A Peierls distortion of the Hubbard model on a chain with four-rings and three sites per cell at n = 1

Spin-½ electrons move on an infinite one-dimensional lattice with sites A, B and C in each cell. Each cell's bonds, with the far end's cell offset in brackets, are of three types:
  α: A–B
  β: A–C, B–C(1)
  γ: A–A(1), B–B(1)
Coordination numbers are 4 for A and B, and 2 for C.

  H = −Σ_bonds t T_ij + Σ_sites (U/2) q_i²,

with T_ij = Σ_σ (c†_iσ c_jσ + h.c.) and q_i = n_i − 1. Here t = 1 and U = 2. There is n = 1 electron per site, and e is the ground-state energy per site. A static distortion multiplies t by 1 + u on A–C, and by 1 − u on B–C(1), at an elastic cost Ku² per site, with |u| ≤ 1. For which K does the minimum of Φ = e(u) + Ku² provably lie at u ≠ 0, and where?

Bounds on e, Φ and |u| are rounded outwards (lower ones down, upper ones up), and the limits on K down. Gaps come from the printed numbers.

Lower bounds come from Anderson's argument. In a symmetry-averaged state equivalent terms have equal means, so one cell of H has the same mean as any cluster operator h with the same total coefficient for each type of term. That mean is at least the lowest level of h over all particle numbers, or the sum of these if several clusters share h. The equivalent sites are A ~ B. At u ≠ 0 only the symmetries that keep the distortion count, so some types split. The coefficients are optimized on the sites A0 B0 A1 C1 (I) and B0 A1 B1 C1 (II), and then on B0 A1 B1 A2 B2 C2 A3, there with T_ij and S_i·S_j allowed on further pairs (S_i the spin at i), in 2 s a point. Sites are named by position, so B1 is site B of cell 1. Upper bounds are from matrix-product states of bond dimension up to 56. The gap between the two is given relative to the energy 1.012 that the undistorted trial state gains over uncorrelated sites, filled at random so as to minimize just the on-site terms. These have energy 0.

At u = 0, with sites numbered from 1 as listed, the coefficients on four sites round to
  h on I = −0.5 T_12 − 0.34 T_24 − 0.65 T_34 − 0.99 T_13 + 0.4 q_1² − 0.07 q_2² + 0.67 q_3² + 0.5 q_4².
  h on II = −0.5 T_23 − 0.66 T_14 − 0.35 T_24 − 1.01 T_13 + 0.67 q_1² − 0.07 q_2² + 0.4 q_3² + 0.5 q_4².
With 0, 1, 2, … electrons the lowest levels are about 1.50, −0.33, −1.84, −2.131, −2.130, −2.131, −1.84, −0.33, 1.50 on I; 1.50, −0.35, −1.88, −2.176, −2.175, −2.176, −1.88, −0.35, 1.50 on II. The proved minima give e ≥ [−2.1309 − 2.1757]/3 ≥ −1.436. A separate certificate, not shown, has less rounded coefficients, and its own minima over all particle numbers give −1.435.

At u = 0.5, the coefficients on four sites round to
  h on I = −0.13 T_12 − 1.21 T_34 − T_13 − 0.18 T_24 − 0.27 q_1² + 1.2 q_3² + 1.01 q_4².
  h on II = −0.87 T_23 − 0.29 T_24 − T_13 − 0.32 T_14 + 0.07 q_2² − 0.11 q_1² + 1.11 q_3² − 0.01 q_4².
The levels are about 1.94, −0.59, −2.364, −2.393, −2.397, −2.393, −2.364, −0.59, 1.94 on I; 1.06, −0.95, −2.320, −2.327, −2.328, −2.327, −2.320, −0.95, 1.06 on II. The proved minima give e ≥ [−2.3972 − 2.3283]/3 ≥ −1.576. A separate certificate with less rounded coefficients gives −1.573.

The table's other lower bounds, including all those on 7 sites, come from separate certificates that are not shown. Unless stated otherwise, what follows uses the better lower bound in each row.
u | lower bound, 4 sites | lower bound, 7 sites | upper bound | gap
0 | −1.435 | −1.090 | −1.012 | 7.7%
0.1 | −1.440 | −1.096 | – | –
0.2 | −1.457 | −1.114 | −1.039 | 7.4%
0.3 | −1.484 | −1.143 | −1.071 | 7.1%
0.4 | −1.524 | −1.182 | −1.112 | 6.9%
0.5 | −1.573 | −1.230 | −1.161 | 6.8%
0.6 | −1.632 | −1.284 | −1.216 | 6.7%
0.8 | −1.772 | −1.408 | −1.339 | 6.8%
1 | −1.954 | −1.547 | – | –

The lattice distorts if some trial state has Φ below the lower bound at u = 0:
  u = 0.2: −1.039 is too high
  u = 0.3: −1.071 is too high
  u = 0.4: (−1.090 + 1.112)/0.4² proves it for K < 0.137
  u = 0.5: (−1.090 + 1.161)/0.5² proves it for K < 0.284
  u = 0.6: (−1.090 + 1.216)/0.6² proves it for K < 0.350
  u = 0.8: (−1.090 + 1.339)/0.8² proves it for K < 0.389
So u ≠ 0 for every K < 0.389. The bound from four sites would prove nothing. If the trial energy at u = 0 were exact, the limit would be 0.675.

A symmetry reverses u, and e is concave in u since H is linear in it. So between grid points e lies above the chords of the lower bounds. At K = 0.31 the best trial state has Φ ≤ −1.339 + 0.31 × 0.8² ≤ −1.140.
range of u | slope of the chord | Φ is at least | verdict
0 to 0.1 | −0.06 | −1.093 | excluded
0.1 to 0.2 | −0.18 | −1.102 | excluded
0.2 to 0.3 | −0.29 | −1.116 | excluded
0.3 to 0.4 | −0.39 | −1.133 | excluded
0.4 to 0.5 | −0.48 | −1.153 | possible
0.5 to 0.6 | −0.54 | −1.173 | possible
0.6 to 0.8 | −0.62 | −1.210 | possible
0.8 to 1 | −0.695 | −1.237 | possible
Solving for the crossings, and rounding outwards, leaves 0.43 ≤ |u| ≤ 1.

At K = 0.21, u = 0.8 gives Φ ≤ −1.204, which leaves 0.58 ≤ |u| ≤ 1. At K = 0.6, u = 0.3 gives Φ ≤ −1.017, which leaves |u| ≤ 0.83. At K = 2, u = 0 gives Φ ≤ −1.012, which leaves |u| ≤ 0.24.